Forces and potentials from energy bounds for ¹Σg⁺, ³Σu⁺ and ¹Σu⁺ in F₂¹⁶⁺ at R = 0.25 bohr

Two electrons move in the continuum around fixed nuclei: F(1) and F(2) are a distance R apart, where R = 0.25. In atomic units Ĥ = h₁ + h₂ + 1/r₁₂, with h = −∇²/2 − 9/r_F(1) − 9/r_F(2). Energies omit the nuclear repulsion, 81/0.25 = 324. The point group is D∞h, of whose rotations about the z axis only multiples of 45° are used to sort the states. In each of the sectors ¹Σg⁺ (totally symmetric), ³Σu⁺ (transforming like z) and ¹Σu⁺, the levels are E₀ ≤ E₁ ≤ …, with each multiplet counted once. What does an enclosure of E₀ prove about the exact state?

Bounds are rounded outwards (lower ones and ρ down, upper ones up), and the factor 2λ + 2c − s is rounded up. Relative widths come from the printed numbers.

Certified lower bounds on the levels of h include −84.600 (1σg), −55.253 (1σu), −28.264 (2σg) and −20.735 (2σu). Their sums bound the levels of Ĥ, as the repulsion is positive. Bazley's projection, 1/r₁₂ ≥ (Q r₁₂ Q)⁻¹ with Q spanned by the pairs of 21 orbitals, restores part of it:

sector | some low configurations without repulsion | Bazley's E₀ ≥ | Bazley's E₁ ≥
¹Σg⁺ | (1σg)² −169.200, 1σg 2σg −112.864, (1σu)² −110.506 | −164.102 | −110.353
³Σu⁺ | 1σg 1σu −139.853, 1σg 2σu −105.335 | −136.517 | −103.542
¹Σu⁺ | 1σg 1σu −139.853, 1σg 2σu −105.335 | −134.394 | −103.371

A normalized ψ of K correlated Gaussians has λ = ⟨Ĥ⟩ and r = (Ĥ − λ)ψ. Even with half its kinetic energy, h is certified to stay above −126. So with T the electrons' kinetic energy and any s > 0, Ĥ + c ≥ (T + s)/2 for c = 252 + s/2. Given ρ ≤ E₁ and μ ≥ ⟨r|(Ĥ + c)⁻¹|r⟩, the weighted Temple inequality bounds λ − E₀ by ε = μ(ρ + c)/(ρ − λ). Where Bazley's bound on E₀ is closer, ε is the distance to that. The part χ of ψ orthogonal to the exact state lies above ρ and has ⟨χ|Ĥ − E₀|χ⟩ ≤ ε, so ‖χ‖² ≤ b = ε/(ρ − λ) and ⟨χ|T|χ⟩ ≤ τ = 2ε + (2λ + 2c − s)b. By hydrogen's inequality ⟨χ|1/r|χ⟩ ≤ ‖χ‖‖∇χ‖, its 1/r₁₂ is at most √(bτ), and its Σ1/r over both electrons twice that. For an operator A ≥ 0, √⟨A⟩ obeys the triangle inequality, so the exact mean lies between the two values (√⟨ψ|A|ψ⟩ ± √⟨χ|A|χ⟩)², once the larger is divided by 1 − b. Each step is rounded outwards, with μ covering the rounding of λ, and each ± has one more unit in its last digit for the rounding of the root before it.

¹Σg⁺ has ρ = −110.36, s = 50 and c = 277. Some smaller bases give:

K | λ | μ | ε | b | τ | √(T in ψ) ± √τ | exact T
16 | −163.684 | 0.0349 | 0.110 | 0.00207 | 0.586 | 9.362 ± 0.767 | [73, 103]
32 | −163.69614 | 0.00299 | 0.00935 | 0.000176 | 0.0498 | 9.363 ± 0.225 | [83.5, 92.0]
64 | −163.697170 | 0.000181 | 0.000566 | 1.07×10⁻⁵ | 0.00303 | 9.3634 ± 0.0552 | [86.6, 88.8]

At K = 128 (22 s), λ = −163.6972261 and μ = 1.81×10⁻⁵. Rounding up, ε = 0.0000566, b = 0.0000566/53.3372261 = 1.07×10⁻⁶, τ = 2·0.0000566 + 176.61·1.07×10⁻⁶ = 0.000303 and √(bτ) = 1.81×10⁻⁵.

A | mean in ψ | its root ± √(bound in χ) | exact mean | relative width
T | 87.67346 | 9.3634 ± 0.0176 | [87.34, 88.01] | 0.76%
1/r₁₂ | 5.386504 | 2.32088 ± 0.00427 | [5.366, 5.407] | 0.76%
Σ1/r_F(1) | 14.264289 | 3.77681 ± 0.00603 | [14.218, 14.310] | 0.64%

³Σu⁺ has ρ = −103.55, s = 50 and c = 277. Some smaller bases give:

K | λ | μ | ε | b | τ | √(T in ψ) ± √τ | exact T
16 | −136.423 | 0.0414 | 0.094 | 0.00286 | 0.850 | 10.363 ± 0.923 | [89, 128]
32 | −136.4399 | 0.00328 | 0.0173 | 0.000526 | 0.157 | 10.363 ± 0.398 | [99, 116]
64 | −136.441112 | 0.000186 | 0.000981 | 2.99×10⁻⁵ | 0.00888 | 10.3625 ± 0.0944 | [105.4, 109.4]

At K = 128 (23 s), λ = −136.4411717 and μ = 1.71×10⁻⁵. Rounding up, ε = 0.0000902, b = 0.0000902/32.8911717 = 2.75×10⁻⁶, τ = 2·0.0000902 + 231.12·2.75×10⁻⁶ = 0.000816 and √(bτ) = 4.74×10⁻⁵.

A | mean in ψ | its root ± √(bound in χ) | exact mean | relative width
T | 107.38149 | 10.3625 ± 0.0287 | [106.7, 108.0] | 1.2%
1/r₁₂ | 3.380053 | 1.83849 ± 0.00690 | [3.354, 3.406] | 1.5%
Σ1/r_F(1) | 13.733484 | 3.70587 ± 0.00975 | [13.66, 13.81] | 1.1%

¹Σu⁺ has ρ = −103.38, s = 50 and c = 277. Some smaller bases give:

K | λ | μ | ε | b | τ | √(T in ψ) ± √τ | exact T
16 | −133.769 | 0.0552 | 0.316 | 0.0104 | 3.10 | 10.17 ± 1.78 | [70, 145]
32 | −133.7904 | 0.00535 | 0.0306 | 0.00101 | 0.300 | 10.172 ± 0.549 | [92, 116]
64 | −133.79245 | 0.000325 | 0.00186 | 6.12×10⁻⁵ | 0.0182 | 10.172 ± 0.136 | [100.7, 106.3]

At K = 128 (23 s), λ = −133.792557 and μ = 3.62×10⁻⁵. Rounding up, ε = 0.000207, b = 0.000207/30.412557 = 6.81×10⁻⁶, τ = 2·0.000207 + 236.42·6.81×10⁻⁶ = 0.00203 and √(bτ) = 0.000118.

A | mean in ψ | its root ± √(bound in χ) | exact mean | relative width
T | 103.47337 | 10.1722 ± 0.0452 | [102.5, 104.4] | 1.8%
1/r₁₂ | 5.89729 | 2.4284 ± 0.0110 | [5.84, 5.96] | 2.0%
Σ1/r_F(1) | 13.50907 | 3.6755 ± 0.0155 | [13.39, 13.63] | 1.8%

The total energy E is E₀ ∈ [λ − ε, λ] plus the centres' own 324. The virial theorem gives the force on a uniform stretch, −R dE/dR = E + ⟨T⟩:

state | E | E + ⟨T⟩ | dE/dR | the frame tends to
¹Σg⁺ | [160.3027, 160.3028] | [247.6427, 248.3128] | [−993.3, −990.5] | expand
³Σu⁺ | [187.5587, 187.5589] | [294.2587, 295.5589] | [−1182.3, −1177.0] | expand
¹Σu⁺ | [190.2072, 190.2075] | [292.7072, 294.6075] | [−1178.5, −1170.8] | expand

The exact means are ordered as follows.
T: ¹Σg⁺ < ¹Σu⁺ < ³Σu⁺
1/r₁₂: ³Σu⁺ < ¹Σg⁺ < ¹Σu⁺
Σ1/r_F(1): ¹Σu⁺ < ³Σu⁺ < ¹Σg⁺